Completing the square for HeH₂³⁺ as a bent triatomic

Nuclei 1–3, of charges 1, 2, 1, are fixed in the xy plane with R₁₂ = 1.5, R₂₃ = 1.5 and an angle of 45° at 2, which the x axis bisects. An electron in ℝ³, at distances r₁, r₂, r₃ from them, has H = −½Δ − 1/r₁ − 2/r₂ − 1/r₃ in atomic units. We bound its ground energy E from below by an inequality that holds point by point.

Bounds are rounded outwards (lower ones down, upper ones up). Gaps, and the percentages of them closed, come from the printed numbers.

For any real vector field F, ‖∇ψ + Fψ‖² ≥ 0 shows that E is at least the infimum of W = V + ½div F − ½|F|², V being H's potential. With unit vectors uᵢ pointing away from the nuclei, div uᵢ = 2/rᵢ. So F = u₁ + 2u₂ + u₃ cancels V exactly, but reaches |F| = 4 far away and proves only E ≥ −8.

The point group C₂v makes the sites within {1,3} equivalent. The distances are
site | to 1 | to 2 | to 3
1 | 0 | 1.5 | 1.15
2 | 1.5 | 0 | 1.5

Keep those cusps but let F = Σ fᵢuᵢ weaken with tᵢ = rᵢ/(rᵢ + 1.2). Then V + ½div F = Σ [(fᵢ − Zᵢ)/rᵢ + ½uᵢ·∇fᵢ], Zᵢ being the charges. Tuning the coefficients, and then searching among round ones nearby, gives
f₁ = 1 − t₁ − 1.5t₁² + 0.5t₁t₂ + 0.5t₁t₃,
f₂ = 2 − 3t₂ − 1.5t₂² + 3t₂(t₁+t₃),
and the others by symmetry. Far away every t is 1, so Σ fᵢ = 2×(−0.5) + 3.5 = 2.5 and W = −3.125. At some nearer points, in floating point, with W from the two rounded columns before it:
point | all tᵢ | all fᵢ | V + ½div F | ½F² | W
centroid | 0.38 0.43 0.38 | 0.56 1.40 0.56 | −2.976 | 0.248 | −3.224
midway 1–3 | 0.32 0.54 0.32 | 0.66 1.00 0.66 | −2.799 | 0.502 | −3.301
midway 1–2 | 0.38 0.38 0.48 | 0.56 1.62 0.36 | −2.664 | 0.521 | −3.185
1.2 beyond 1, seen from the centroid | 0.50 0.69 0.65 | 0.46 1.60 0.10 | −1.029 | 2.280 | −3.309
1.2 beyond 2, seen from the centroid | 0.69 0.50 0.69 | 0.01 2.19 0.01 | −0.614 | 2.441 | −3.055
At a nucleus W stays finite, but can depend on the direction of approach: −3.37 ± 0.18 at 1 and −3.13 ± 0.29 at 2. The lowest value that a search finds is −3.682, at the distances 1.5, 0.62, 1.5 from the nuclei. Points prove nothing between them, so interval arithmetic covers space, up to symmetry, with about 20000 boxes, and proves W ≥ −3.69 in all of them and beyond. Hence E ≥ −3.69.

W is concave in the coefficients, so tuning them is a convex problem. The proved floors below come from unrounded coefficients, tuned with a penalty on their size and a margin far away to spare boxes; the last column is the optimum without those, on sample points and uncertified. If ten million boxes give no proof, the penalty is raised, and the table counts only the last try. Gaps are measured from the top of −3.4444 ≤ E ≤ −3.4398, which 17 Sturmian shells give in 2.1 s.
terms in fᵢ | coefficients | E ≥ | gap/(−E) | boxes | time | optimum
tᵢ | 2 | −5.97 | 74% | 2000 | 0.2 s | −5.94
up to tᵢ² | 4 | −4.68 | 36% | 5000 | 0.2 s | −4.62
up to tᵢ⁴ | 8 | −3.98 | 16% | 30000 | 0.3 s | −3.96
up to tᵢ², tᵢtⱼ | 7 | −3.68 | 7.0% | 30000 | 0.4 s | −3.65
up to tᵢ³, tᵢtⱼ | 9 | −3.6 | 4.7% | 40000 | 0.4 s | −3.59
up to tᵢ⁴, tᵢtⱼ, tᵢ²tⱼ, tᵢtⱼ² | 17 | −3.469 | 0.85% | 900000 | 2.5 s | −3.468

From the optimum −4.62, two more powers of tᵢ close 56% of the gap, and the products tᵢtⱼ instead close 82%. Leaving out one product and its symmetric partners lowers the optimum −3.65 to −4.30 for t₁t₂ (1.5 apart), but widens the fourth row's optimal gap by under a fifth for t₁t₃ (1.15 apart).